Boundary terms in a cluster bound for the spinless model with two repulsions on the simple cubic lattice at n = 1/2

Spinless fermions move on an infinite three-dimensional lattice. The bond vectors, in the lattice basis, are of two types:
  α: (1,0,0), (0,1,0), (0,0,1), with t = 1, V = 2
  β (farther pairs): (1,1,0), (1,0,1), (1,0,−1), (1,−1,0), (0,1,1), (0,1,−1), with t = 0, V = 1.5
Each site has 18 bonds.

  H = Σ_bonds [−t T_ij + V q_i q_j],

with T_ij = c†_i c_j + h.c. and q_i = n_i − ½. There are n = 1/2 fermions per site, and e is the ground-state energy per site.

Take the cluster 000 001 002 010 011 100 101 111, with sites numbered 1 to 8 in that order. Sites are named by position, so 100 is the site at (1,0,0). Which equalities between the means of equivalent operators raise its lower bound on e most, starting from equal weights?

Bounds are rounded outwards (lower ones down, upper ones up). Gaps and percentages come from the printed numbers.

Averaging a ground state over the lattice's symmetries keeps its energy and gives equivalent terms equal means. So if a cluster operator h has the same total coefficient, for each type of term, as one cell of H, then e = ⟨h⟩, which is at least the lowest level λ of h over all sectors of particle number. Particle–hole symmetry makes a chemical potential unnecessary. A cluster's means refer to the lowest state of h, or to a mixture if there are several. The cluster has the bonds α 12 14 16 23 25 27 45 58 67 78, β 15 17 24 26 28 35 37 46 48 57 68. Equal weights give
  h = −0.3(T_12 + T_14 + T_16 + T_23 + T_25 + T_27 + T_45 + T_58 + T_67 + T_78) + 0.6(q_1 q_2 + q_1 q_4 + q_1 q_6 + q_2 q_3 + q_2 q_5 + q_2 q_7 + q_4 q_5 + q_5 q_8 + q_6 q_7 + q_7 q_8) + (9/11)(q_1 q_5 + q_1 q_7 + q_2 q_4 + q_2 q_6 + q_2 q_8 + q_3 q_5 + q_3 q_7 + q_4 q_6 + q_4 q_8 + q_5 q_7 + q_6 q_8),
and e ≥ −2.3077. The largest sector has 70 states. Some of the means that should agree are (uncertified)
  T_12 0.262, T_14 0.595, T_23 0.843, T_25 0.190, T_45 0.573, T_58 0.600;
  q_1 q_2 −0.041, q_1 q_4 −0.080, q_2 q_3 −0.214, q_2 q_5 0.050, q_4 q_5 −0.082, q_5 q_8 −0.102;
  q_1 q_5 −0.050, q_2 q_4 −0.020, q_2 q_8 −0.053, q_3 q_5 −0.072, q_4 q_6 −0.064, q_4 q_8 −0.034, q_5 q_7 −0.007.

Upper bounds come from trial states. Uncorrelated sites, filled at random, have energy 0. A Hartree–Fock state in a doubled cell (densities that differ by up to 0.90 on equivalent sites) gives e ≤ −1.4809. Separate rods holding 1/2 of the bonds, in matrix-product states of bond dimension 50, give e ≤ −1.0287. A gap is the distance from a lower bound to −1.4809, relative to the energy 1.4809 gained over the uncorrelated sites.

If operators F and G are equivalent in the lattice, a multiple of F − G may be added to h, and the best one forces ⟨F⟩ = ⟨G⟩. Below, operators are averaged over the permutations generated by (4 6)(5 7). For the five types of operator whose means disagree most, among simple ones on up to three orbitals, imposing just the most violated relation gives
  T_23 − T_25, with mean 0.653: e ≥ −2.1568;
  q_2 q_5 − q_2 q_3, with mean 0.264: e ≥ −2.1550;
  q_2 T_57 − q_1 T_46, with mean 0.196: e ≥ −2.2543;
  T_38 − T_18, with mean 0.196: e ≥ −2.2982;
  q_5 T_46 − q_5 T_26, with mean 0.167: e ≥ −2.2375.
Each step below makes such trials and keeps the best, reoptimizing all coefficients. An arrow is a translation, and ~ another symmetry.
step | F | G | their sites | ⟨F⟩, ⟨G⟩ before | both after | lower bound | its rise as a share of the starting gap
1 | q_2 q_5 | q_2 q_3 | 001 011 ~ 001 002 | 0.050, −0.214 | −0.056 | −2.1550 | 18%
2 | q_5 q_7 | q_3 q_5 | 011 101 ~ 002 011 | 0.030, −0.101 | −0.051 | −2.1004 | 6.6%
3 | q_1 q_2 | q_1 q_4 | 000 001 ~ 000 010 | 0.014, −0.107 | −0.061 | −2.0784 | 2.7%
4 | T_23 | T_25 | 001 002 ~ 001 011 | 0.556, 0.269 | 0.434 | −2.0334 | 5.4%
5 | q_2 T_15 | q_1 T_46 | 001 000 011 ~ 000 010 100 | −0.066, −0.186 | −0.101 | −2.0231 | 1.2%
6 | q_5 T_28 | q_5 T_48 | 011 001 111 ~ 011 010 111 | −0.085, −0.165 | −0.119 | −2.0087 | 1.7%
7 | q_3 T_57 | q_4 T_68 | 002 011 101 ~ 010 100 111 | 0.053, −0.067 | −0.032 | −2.0018 | 0.8%
8 | q_8 T_24 | q_8 T_46 | 111 001 010 ~ 111 010 100 | 0.048, −0.057 | 0.012 | −1.9967 | 0.6%
9 | T_14 | T_58 | 000 010 ~ 011 111 | 0.479, 0.427 | 0.464 | −1.9913 | 0.7%
10 | q_1 T_48 | q_5 T_26 | 000 010 111 ~ 011 001 100 | 0.141, 0.096 | 0.100 | −1.9877 | 0.4%
11 | q_2 q_4 | q_4 q_6 | 001 010 ~ 010 100 | −0.013, −0.056 | −0.023 | −1.9854 | 0.3%
12 | q_4 q_6 | q_4 q_8 | 010 100 ~ 010 111 | −0.023, −0.058 | −0.033 | −1.9788 | 0.8%
13 | q_4 q_7 | q_1 q_8 | 010 101 ~ 000 111 | −0.012, −0.045 | −0.019 | −1.9762 | 0.3%
14 | q_2 q_3 | q_4 q_5 | 001 002 → 010 011 | −0.032, −0.056 | −0.036 | −1.9737 | 0.3%
15 | q_1 q_5 | q_3 q_5 | 000 011 ~ 002 011 | −0.026, −0.041 | −0.036 | −1.9701 | 0.4%

At step 4 the largest mismatch, 0.492 between T_38 and T_18, would have gained 0.0136, against 0.0450 for the one kept. Steps 5, 6, 7, 8, 10 and 13 bring in operators that h did not contain. Rounded to three decimals, which removes step 9, the final certificate adds to h
  0.838(q_2 q_5 − q_2 q_3) + 0.596(q_5 q_7 − q_3 q_5) + 0.463(q_1 q_2 − q_1 q_4) + 0.3(T_23 − T_25) + 0.286(q_2 T_15 − q_1 T_46) + 0.266(q_5 T_28 − q_5 T_48) + 0.137(q_3 T_57 − q_4 T_68) + 0.061(q_8 T_24 − q_8 T_46) + 0.067(q_1 T_48 − q_5 T_26) + 0.718(q_2 q_4 − q_4 q_6) + 0.551(q_4 q_6 − q_4 q_8) + 0.099(q_4 q_7 − q_1 q_8) + 0.298(q_2 q_3 − q_4 q_5) + 0.487(q_1 q_5 − q_3 q_5).
With 0, 1, 2, … fermions the lowest levels are about 3.75, 0.07, −1.42, −1.970, −1.970, −1.970, −1.42, 0.07, 3.75. The proved minimum gives e ≥ −1.9704. A separate certificate, not shown, has less rounded coefficients, and its own minimum over all particle numbers gives −1.9701.

Optimizing the weights of H's terms imposes 16 relations and gives −1.9703. Whole families add to that:
family | more relations | lower bound | share of that gap closed
+ q_k T_ij | 31 | −1.9678 | 0.5%
+ the families on up to two orbitals together | 4 | −1.9698 | 0.1%
+ the families on up to three orbitals together | 35 | −1.9678 | 0.5%
The single family's largest mismatch at the optimized weights is q_5 T_37 0.013 against q_4 T_68 −0.022.
The families q_i q_j and T_ij, with four relations in all, gain next to nothing alone and have no row. The last row took 0.5 s from a warm start, and the 15 chosen relations reach 99.3% of its gain over their starting point.

The gap 0.4869 of the best bound splits among the terms of H by the difference of their uncertified means:
term | coefficient per site | mean in the bound | in the best trial state | part of the gap
T_ij on α bonds | −3 | 0.47958 | 0.14334 | 1.0087
q_i q_j on α bonds | 6 | −0.03683 | −0.07457 | −0.2264
q_i q_j on β bonds | 9 | −0.03423 | −0.06705 | −0.2954

Result: −1.9678 ≤ e ≤ −1.4809, a gap of 33%. The lower bound comes from adding the family q_k T_ij, by a separate certificate that is not shown.